Rydberg blockade on a 21-site patch of the Lieb lattice, at detuning Δ = 2

21 atoms sit on a square grid of spacing 1 (dots are empty):
  .  1  2  3  .
  .  .  4  .  .
  5  6  7  8  9
 10  . 11  . 12
 13 14 15 16 17
  .  . 18  .  .
  . 19 20 21  .
A radius of 1.6 blockades 38 pairs. No such pair may be doubly excited. In units of half the Rabi frequency, H = −Σ σˣᵢ − Δk on the allowed configurations, where k counts excited atoms and Δ = 2. Bound the lowest energy E₀.

Bounds, including those on Hψ/ψ, ⟨k⟩ and the cliques' levels, are rounded outwards (lower ones down, upper ones up). Widths come from the printed bounds.

Keeping the blockade only inside the cliques {1}, {2,3,4}, {5,6,10}, {7}, {8,9}, {11,14,15}, {12,16,17}, {13}, {18,20,21}, {19} enlarges the space, which can only lower the energy. Each clique is then a superatom whose drive grows as √size, with lowest level −(2 + √(4 + 4×3))/2 = −3, −(2 + √(4 + 4×2))/2 > −2.733 and −(2 + √(4 + 4×1))/2 > −2.415, so E₀ ≥ −5×3 − 2.733 − 4×2.415 = −27.393.

Off-diagonal elements are ≤ 0, so E₀ ≥ min Hψ/ψ for any ψ > 0 (Barta). The N(k) configurations with k excitations leave at most F(k) atoms free to be excited. Take ψ = 1.28ᵏ. Then Hψ/ψ (last column) is lowest for an excited set that leaves the most free:
k | N | such a set | its free atoms | F | −k/1.28 − 2k − 1.28F ≥
0 | 1 | {} | {1…21} | 21 | −26.88
1 | 21 | {1} | {3,5…21} | 18 | −25.83
2 | 172 | {1,3} | {5…21} | 17 | −27.33
3 | 715 | {1,3,5} | {7,8,9,11…21} | 14 | −26.27
4 | 1647 | {1,3,19,21} | {5…17} | 13 | −27.77
5 | 2162 | {1,3,5,19,21} | {7,8,9,11…17} | 10 | −26.71
6 | 1627 | {1,3,5,13,19,21} | {7,8,9,11,12,15,16,17} | 8 | −26.93
7 | 703 | {1,3,5,7,9,13,17} | {15,18,19,20,21} | 5 | −25.87
8 | 170 | {1,3,5,7,9,13,15,17} | {19,20,21} | 3 | −26.09
9 | 21 | {1,3,5,7,9,13,15,17,19} | {21} | 1 | −26.32
10 | 1 | {1,3,5,7,9,13,15,17,19,21} | {} | 0 | −27.82
So this ψ gives E₀ ≥ −27.82. From above, ψ = 3.4ᵏ weights the rows by N×11.56ᵏ, mostly k = 6 (2.0%), k = 7 (9.8%), k = 8 (27.4%), k = 9 (39.1%) and k = 10 (21.5%). The unrounded weights give ⟨k⟩ ≥ 8.676, so E₀ ≤ −(2 + 2/3.4)⟨k⟩ ≤ −22.45.

Now let ψ be any function of k. Barta gives E₀ ≥ −26.33 if every ratio r(k) = ψ(k+1)/ψ(k) has F(k)r(k) ≤ 26.33 − 2k − k/r(k−1). Rounding each down:
  r(0) = 26.33/21 → 1.253
  r(1) = (26.33 − 2 − 1/1.253)/18 → 1.307
  r(2) = (26.33 − 4 − 2/1.307)/17 → 1.223
  r(3) = (26.33 − 6 − 3/1.223)/14 → 1.276
  r(4) = (26.33 − 8 − 4/1.276)/13 → 1.168
  r(5) = (26.33 − 10 − 5/1.168)/10 → 1.204
  r(6) = (26.33 − 12 − 6/1.204)/8 → 1.168
  r(7) = (26.33 − 14 − 7/1.168)/5 → 1.267
  r(8) = (26.33 − 16 − 8/1.267)/3 → 1.338
  r(9) = (26.33 − 18 − 9/1.338)/1 → 1.603
and finally 26.33 − 20 − 10/1.603 ≈ 0.092 ≥ 0. This is a tridiagonal eigenproblem with squared off-diagonals (k+1)F(k) = 21, 36, 51, 56, 65, 60, 56, 40, 27, 10. Rayleigh's upper bound replaces F(k) by its mean (k+1)N(k+1)/N(k), giving 21, 2²×172/21 ≈ 32.8, 3²×715/172 ≈ 37.4, 4²×1647/715 ≈ 36.9, 5²×2162/1647 ≈ 32.8, 6²×1627/2162 ≈ 27.1, 7²×703/1627 ≈ 21.2, 8²×170/703 ≈ 15.5, 9²×21/170 ≈ 10.0, 10²×1/21 ≈ 4.76.

Or each excited atom brings its own factor:
atoms | neighbours | factor | true occupation ≈
1, 3, 19, 21 | 1: {2,4} | 2.13 | 0.85
5, 9, 13, 17 | 5: {6,10} | 1.97 | 0.84
2, 20 | 2: {1,3,4} | 0.34 | 0.003
7, 15 | 7: {4,6,8,11} | 1.97 | 0.83
10, 12 | 10: {5,6,13,14} | 0.33 | 0.003
6, 8, 14, 16 | 6: {4,5,7,10,11} | 0.57 | 0.004
4, 18 | 4: {1,2,3,6,7,8} | 0.34 | 0.0002
11 | 11: {6,7,8,14,15,16} | 0.33 | 0.004
Of the 7240 configurations, none is worse than the first of these three:
  {4,10,11,12,18} excited, none free: −10 − 2/0.34 − 3/0.33 ≥ −24.974
  {2,10,11,12,18} excited, none free: −10 − 2/0.34 − 3/0.33 ≥ −24.974
  {2,10,11,12,20} excited, none free: −10 − 2/0.34 − 3/0.33 ≥ −24.974
So E₀ ≥ −24.974, against −27.82 with one factor.

Barta's and Rayleigh's bounds, each optimized separately, with parameters counted after symmetry and widths relative to the 4.2213 that driving provably gains below −20:
  ψ(k), from the two tridiagonal eigenvalues (10 parameters): [−26.3239, −22.5101], 90%
  a factor per excited atom (8 parameters): [−24.9318, −24.2171], 17%
  × a function of k (17 parameters, 0.2 s): [−24.6119, −24.2179], 9.3%
  × a factor per free atom (23 parameters, 0.4 s): [−24.2453, −24.2212], 0.57%
  × pair factors at distance 2 in the blockade graph (39 parameters, 2 s): [−24.2310, −24.2213], 0.23%
  eigenvector (all 7240 configurations): [−24.2214, −24.2213]

Elsewhere ψ(k) gives [−4.63, −4.28] at Δ = −4, [−14.24, −10.84] at Δ = 0 and [−200.51, −200.23] at Δ = 20. For large Δ the ends approach −10Δ − 10/Δ and −10Δ − 4.76/Δ.